Building the Kantorovich potential of five electrons on 9 sites of a square lattice

A finite lattice model has five electrons, at most one per site. The sites are A (1,0), B (2,0), C (3,0), D (0,1), E (1,1), F (2,1), G (3,1), H (2,2), J (3,2):

    A B C
  D E F G
      H J

The softened Coulomb pair energy 180/(r + 1) is rounded to w = 90, 75, 60, 56, 47, 45, 43 at squared distances r² = 1, 2, 4, 5, 8, 9, 10. The mean occupations are ρ = A 0.3, B 0.4, C 0.3, D 0.3, E 0.6, F 0.8, G 0.6, H 0.9, J 0.8. A plan is a mixture of configurations (lists of occupied sites) with these means, and V is the least mean repulsion of any plan. No quantum state with these occupations has less.

The pair energies are
   B  C  D  E  F  G  H  J
A 90 60 75 90 75 56 56 47
B    90 56 75 90 75 60 56
C       43 56 75 90 56 60
D          90 60 45 56 43
E             90 60 75 56
F                90 90 75
G                   75 90
H                      90

Given any potential u on the sites, call a configuration's repulsion minus its sum of u its net energy. If c is the lowest of the 126 net energies, averaging gives V ≥ c + Σ u_i ρ_i. Start from the Hartree potential Σ_{j≠i} w_ij ρ_j, rounded: u = A 312, B 332, C 313, D 272, E 321, F 348, G 335, H 308, J 296. The lowest are ACDFJ, ACDGH, with c = 613 − 312 − 313 − 272 − 348 − 296 = −928, so V ≥ −928 + 1587.9 = 659.9.

If every lowest configuration has at most k electrons in a set S, but ρ(S) > k, raising u on S by δ gains δ(ρ(S) − k), until a fuller configuration ties. Each step scans many sets for an S with a large gain. It lists the configurations that are lowest, then one that ties with them soonest and its present net energy.
1. S = EFHJ has ρ = 3.1 but gets at most 2 from ACDFJ, ACDGH. ACEFJ has 3 there, at 684 − 312 − 313 − 321 − 348 − 296 = −906, so δ = 22. Now u = (312, 332, 313, 272, 343, 370, 335, 330, 318), c = −972, V ≥ 684.1.
2. S = BFGH has ρ = 2.7 but gets 1 from ACDFJ, ACEFJ. BCEHJ has 2 there, at 674 − 332 − 313 − 343 − 330 − 318 = −962, so δ = 10. Now u = (312, 342, 313, 272, 343, 380, 345, 340, 318), c = −982, V ≥ 701.1.
3. S = EFGHJ has ρ = 3.7 but gets at most 3 from ACDFJ, ACEFJ, BCEHJ, BDFGH. BEGHJ has 4 there, at 712 − 342 − 343 − 345 − 340 − 318 = −976, so δ = 6. Now u = (312, 342, 313, 272, 349, 386, 351, 346, 324), c = −1000, V ≥ 705.3.
4. S = FGHJ has ρ = 3.1 but gets at most 3 from ACEFJ, BCEHJ, BDFGH, BEGHJ. AFGHJ has 4 there, at 744 − 312 − 386 − 351 − 346 − 324 = −975, so δ = 25. Now u = (312, 342, 313, 272, 349, 411, 376, 371, 349), c = −1075, V ≥ 707.8.
5. S = DEFJ has ρ = 2.5 but gets 2 from AFGHJ, BDFGH, BEGHJ. BDFGJ has 3 there, at 680 − 342 − 272 − 411 − 376 − 349 = −1070, so δ = 5. Now u = (312, 342, 313, 277, 354, 416, 376, 371, 354), c = −1085, V ≥ 710.3.
6. S = ADEH has ρ = 2.1 but gets at most 2 from AFGHJ, BDFGH, BDFGJ, BEFGJ, BEGHJ, CEFHJ. ADFGH has 3 there, at 678 − 312 − 277 − 416 − 376 − 371 = −1074, so δ = 11. Now u = (323, 342, 313, 288, 365, 416, 376, 382, 354), c = −1107, V ≥ 711.4.
7. S = ABEF has ρ = 2.1 but gets 2 from ADFGH, AFGHJ, BDFGH, BEGHJ, CEFHJ. AEFGH has 3 there, at 757 − 323 − 365 − 416 − 376 − 382 = −1105, so δ = 2. Now u = (325, 344, 313, 288, 367, 418, 376, 382, 354), c = −1111, V ≥ 711.6.
8. S = DJ has ρ = 1.1 but gets at most 1 from ADFGH, AEFGH, AEFGJ, AFGHJ, BDFGH, BEGHJ, CEFHJ. BDFHJ has 2 there, at 676 − 344 − 288 − 418 − 382 − 354 = −1110, so δ = 1. Now u = (325, 344, 313, 289, 367, 418, 376, 382, 355), c = −1112, V ≥ 711.7.

The lowest configurations can now be mixed into ρ, and such a plan attains the bound:
probability | configuration | repulsion | sum of u
0.3 | CEFHJ | 56 + 75 + 56 + 60 + 90 + 75 + 56 + 90 + 75 + 90 = 723 | 1835
0.2 | BEGHJ | 75 + 75 + 60 + 56 + 60 + 75 + 56 + 75 + 90 + 90 = 712 | 1824
0.1 | ADFGH | 75 + 75 + 56 + 56 + 60 + 45 + 56 + 90 + 90 + 75 = 678 | 1790
0.1 | AEFGJ | 90 + 75 + 56 + 47 + 90 + 60 + 56 + 90 + 75 + 90 = 729 | 1841
0.1 | AFGHJ | 75 + 56 + 56 + 47 + 90 + 90 + 75 + 75 + 90 + 90 = 744 | 1856
0.1 | BDFGH | 56 + 90 + 75 + 60 + 60 + 45 + 56 + 90 + 90 + 75 = 697 | 1809
0.1 | BDFHJ | 56 + 90 + 60 + 56 + 60 + 56 + 43 + 90 + 75 + 90 = 676 | 1788
Hence V = 0.3·723 + 0.2·712 + 0.1·678 + 0.1·729 + 0.1·744 + 0.1·697 + 0.1·676 = 711.7, which is 82.26 below the mean field, Σ_{i<j} w_ij ρ_i ρ_j = 793.96. Relative to that 82.26, the gap was 63% initially, 13% after step 2, 4.7% after step 4, 0.36% after step 6 and 0.12% after step 7.

Other starting points would have given:
trial potential | u, rounded | lowest | V ≥ | gap
zero | 0, 0, 0, 0, 0, 0, 0, 0, 0 | ACDHJ | 586 | 153%
the Fermi–Amaldi potential, 4/5 of Σ_{j≠i} w_ij ρ_j | 250, 265, 250, 217, 257, 278, 268, 247, 237 | ACDGH | 650.4 | 75%
the potential of ρ less the one unit of charge nearest the site (its own first) | 249, 278, 250, 210, 285, 330, 299, 299, 278 | BEGHJ | 702.8 | 11%